The vorticity at which a superconducting ring nucleates in a non-uniform field

The linearized Ginzburg–Landau operator H = (−i∇ − A)² + 4r² acts on the continuum ring 1/3 < r < 1, with ψ = 0 at r = 1/3 and ∂ψ/∂r = 0 at r = 1. The field is B = 10 − 8r², in the hole too, plus a line of 2/3 flux quanta at the centre, so A_φ = (2/3)/r + 5r − 2r³. Which angular factor e^(imφ) has the lowest level E, and what is E?

Bounds are rounded outwards (lower ones down, upper ones up). Gaps come from the printed numbers.

The enclosed flux is Φ = 2/3 + 5r² − 2r⁴ quanta, and sector m has the potential (m − Φ)²/r² + 4r². Since 97/81 ≤ Φ ≤ 11/3, any m < 1 or m > 4 has a higher potential everywhere than the nearer of those two, and can't be lowest. Put r = 1/3 + (2/3)x and call the radial function f(x). For f > 0 obeying the boundary conditions, a sector's lowest level lies within the range of Hf/f (Barta). When its numerator and denominator are expanded in x^j(1 − x)^(n − j), with n the larger degree, Hf/f is a weighted mean of the ratios of their coefficients. Numerical solutions suggest separating the sectors at 7.5.

m = 3: Hf = [−(6561 + 26244x + 26244x²)f″ − (13122 + 26244x)f′ + (86560 − 181184x − 15488x² + 289408x³ + 43840x⁴ − 109568x⁵ − 17408x⁶ + 16384x⁷ + 4096x⁸)f]/(2916 + 11664x + 11664x²), with f′(1) = 0.
  f = x(11 − 11x + 33x² − 105x³ + 203x⁴ − 257x⁵ + 208x⁶ − 96x⁷ + 19x⁸), f′ = 11 − 22x + 99x² − 420x³ + 1015x⁴ − 1542x⁵ + 1456x⁶ − 768x⁷ + 171x⁸,
  Hf/f = (115225 − 9489x + 4412844x² − 18454128x³ + 32726908x⁴ − 9914424x⁵ − 45895756x⁶ + 65992229x⁷ − 39628022x⁸ + 13527744x⁹ + 2040640x¹⁰ − 7065152x¹¹ + 2175712x¹² + 972288x¹³ − 525824x¹⁴ − 40960x¹⁵ + 38912x¹⁶)/(16038 + 48114x + 48114x² − 24786x³ − 123930x⁴ + 196830x⁵ − 11664x⁶ − 425736x⁷ + 680886x⁸ − 449064x⁹ + 110808x¹⁰).
The ratios are 115225/16038 ≈ 7.18, 1834111/304722 ≈ 6.02, 18097509/2694384 ≈ 6.72, 106855343/14682060 ≈ 7.28, 399784053/55013256 ≈ 7.27, 1040012019/150019452 ≈ 6.93, 2038624077/307966050 ≈ 6.62, 3172154832/485906202 ≈ 6.53, 3976124350/596065392 ≈ 6.67, 3947393553/570755970 ≈ 6.92, 3011304051/425441484 ≈ 7.08, 1717487955/244529928 ≈ 7.02, 721253025/106428168 ≈ 6.78, 222637653/33977232 ≈ 6.55, 49972707/7513074 ≈ 6.65, 7329366/1027890 ≈ 7.13, 468747/65610 ≈ 7.14, all below 7.5.

m = 1: Hf = [−(6561 + 26244x + 26244x²)f″ − (13122 + 26244x)f′ + (2320 + 31360x + 155584x² + 206464x³ + 2368x⁴ − 109568x⁵ − 17408x⁶ + 16384x⁷ + 4096x⁸)f]/(2916 + 11664x + 11664x²).
  f = x(3 − 3x + x²), f′ = 3 − 6x + 3x²,
  Hf/f = (62529 + 102609x + 69398x² + 92000x³ − 228352x⁴ − 64672x⁵ + 139424x⁶ − 4096x⁷ − 27136x⁸ + 2048x⁹ + 2048x¹⁰)/(4374 + 13122x + 1458x² − 11664x³ + 5832x⁴).
The ratios are 62529/4374 ≈ 14.30, 727899/56862 ≈ 12.80, 3806684/316386 ≈ 12.03, 11844588/997272 ≈ 11.88, 24109038/1985796 ≈ 12.14, 33069546/2627316 ≈ 12.59, 30528468/2353212 ≈ 12.97, 18568764/1417176 ≈ 13.10, 7107993/552582 ≈ 12.86, 1547667/126846 ≈ 12.20, 145800/13122 ≈ 11.11, all above 7.5.

m = 2: Hf = [−(6561 + 26244x + 26244x²)f″ − (13122 + 26244x)f′ + (18196 − 74912x + 70048x² + 247936x³ + 23104x⁴ − 109568x⁵ − 17408x⁶ + 16384x⁷ + 4096x⁸)f]/(2916 + 11664x + 11664x²).
  f = x(11 − 11x + 13x² − 35x³ + 63x⁴ − 66x⁵ + 41x⁶ − 14x⁷ + 2x⁸), f′ = 11 − 22x + 39x² − 140x³ + 315x⁴ − 396x⁵ + 287x⁶ − 112x⁷ + 18x⁸,
  Hf/f = (132883 + 163689x + 1676630x² − 4583699x³ + 3366415x⁴ + 5966545x⁵ − 14442208x⁶ + 12654322x⁷ − 5864608x⁸ + 692224x⁹ + 1615424x¹⁰ − 1141056x¹¹ + 21568x¹² + 212992x¹³ − 48128x¹⁴ − 12288x¹⁵ + 4096x¹⁶)/(16038 + 48114x + 18954x² − 39366x³ − 36450x⁴ + 67068x⁵ + 42282x⁶ − 166212x⁷ + 160380x⁸ − 69984x⁹ + 11664x¹⁰).
The ratios are 132883/16038 ≈ 8.29, 2289817/304722 ≈ 7.51, 20077925/2665224 ≈ 7.53, 110490946/14259240 ≈ 7.75, 412677213/52257636 ≈ 7.90, 1102996752/139187970 ≈ 7.92, 2196427024/279007254 ≈ 7.87, 3355716957/430010856 ≈ 7.80, 4008222482/515868102 ≈ 7.77, 3773513433/484153686 ≈ 7.79, 2792145501/354845124 ≈ 7.87, 1601806428/201233160 ≈ 7.96, 695413485/86669352 ≈ 8.02, 220244670/27438102 ≈ 8.03, 48046446/6028830 ≈ 7.97, 6494661/822312 ≈ 7.90, 414801/52488 ≈ 7.90, all above 7.5.

m = 4: Hf = [−(6561 + 26244x + 26244x²)f″ − (13122 + 26244x)f′ + (207412 − 287456x − 101024x² + 330880x³ + 64576x⁴ − 109568x⁵ − 17408x⁶ + 16384x⁷ + 4096x⁸)f]/(2916 + 11664x + 11664x²).
  f = x(3 − 3x + 17x² − 51x³ + 95x⁴ − 124x⁵ + 106x⁶ − 52x⁷ + 11x⁸), f′ = 3 − 6x + 51x² − 204x³ + 475x⁴ − 744x⁵ + 742x⁶ − 416x⁷ + 99x⁸,
  Hf/f = (55239 − 250227x + 3171142x² − 12221789x³ + 23849726x⁴ − 16544310x⁵ − 13547020x⁶ + 31452933x⁷ − 23250968x⁸ + 9951088x⁹ − 152624x¹⁰ − 3913152x¹¹ + 1460064x¹² + 464384x¹³ − 304640x¹⁴ − 16384x¹⁵ + 22528x¹⁶)/(4374 + 13122x + 24786x² + 7290x³ − 59778x⁴ + 75816x⁵ − 14580x⁶ − 180792x⁷ + 330966x⁸ − 239112x⁹ + 64152x¹⁰).
The ratios are 55239/4374 ≈ 12.63, 633597/83106 ≈ 7.62, 6046417/746496 ≈ 8.10, 36834204/4181544 ≈ 8.81, 140222086/16221708 ≈ 8.64, 370372645/45966366 ≈ 8.06, 748351205/98202132 ≈ 7.62, 1222580577/161240220 ≈ 7.58, 1620224917/205515306 ≈ 7.88, 1692460059/203879430 ≈ 8.30, 1349642943/156845808 ≈ 8.60, 805858146/92641320 ≈ 8.70, 359221824/41243904 ≈ 8.71, 119831643/13397562 ≈ 8.94, 28837539/2994732 ≈ 9.63, 4234761/411156 ≈ 10.30, 225990/26244 ≈ 8.61, all above 7.5.

So the ground state has m = 3. Polynomials fitted to flatten Hf/f about the numerical energies, checked exactly, for it and for m = 2, which lies about 1.03 higher:
degree | E ≥ | E ≤ | m = 2 level ≥ | ≤ | E's gap/splitting | seconds
3 | 4 | 44 | 6 | 20 | 39 | 0.008
4 | −3 | 27 | 5 | 16 | 29 | 0.02
6 | 4.2 | 10.1 | 6.7 | 9.3 | 5.7 | 0.02
8 | 6.49 | 7.30 | 7.77 | 8.06 | 0.79 | 0.03
11 | 6.859 | 6.896 | 7.903 | 7.915 | 0.036 | 0.04
15 | 6.87695 | 6.87739 | 7.908856 | 7.908957 | 4.3e-4 | 0.06
20 | 6.8771676 | 6.8771691 | 7.90890560 | 7.90890586 | 1.5e-6 | 0.1

The candidate sectors' lowest levels are about 12.342 (m = 1), 7.909 (m = 2), 6.877 (m = 3) and 8.904 (m = 4).

The lowest sector as B is scaled, with the flux line fixed:
factor | m | lower | upper
0.3 | 1 | 6.4262 | 6.4263
0.55 | 2 | 6.4416 | 6.4417
0.85 | 2 | 7.0498 | 7.0499
1 | 3 | 6.8771 | 6.8772
1.1 | 3 | 6.9533 | 6.9534
So E is lower at factor 1 than at 0.85, although the field is stronger.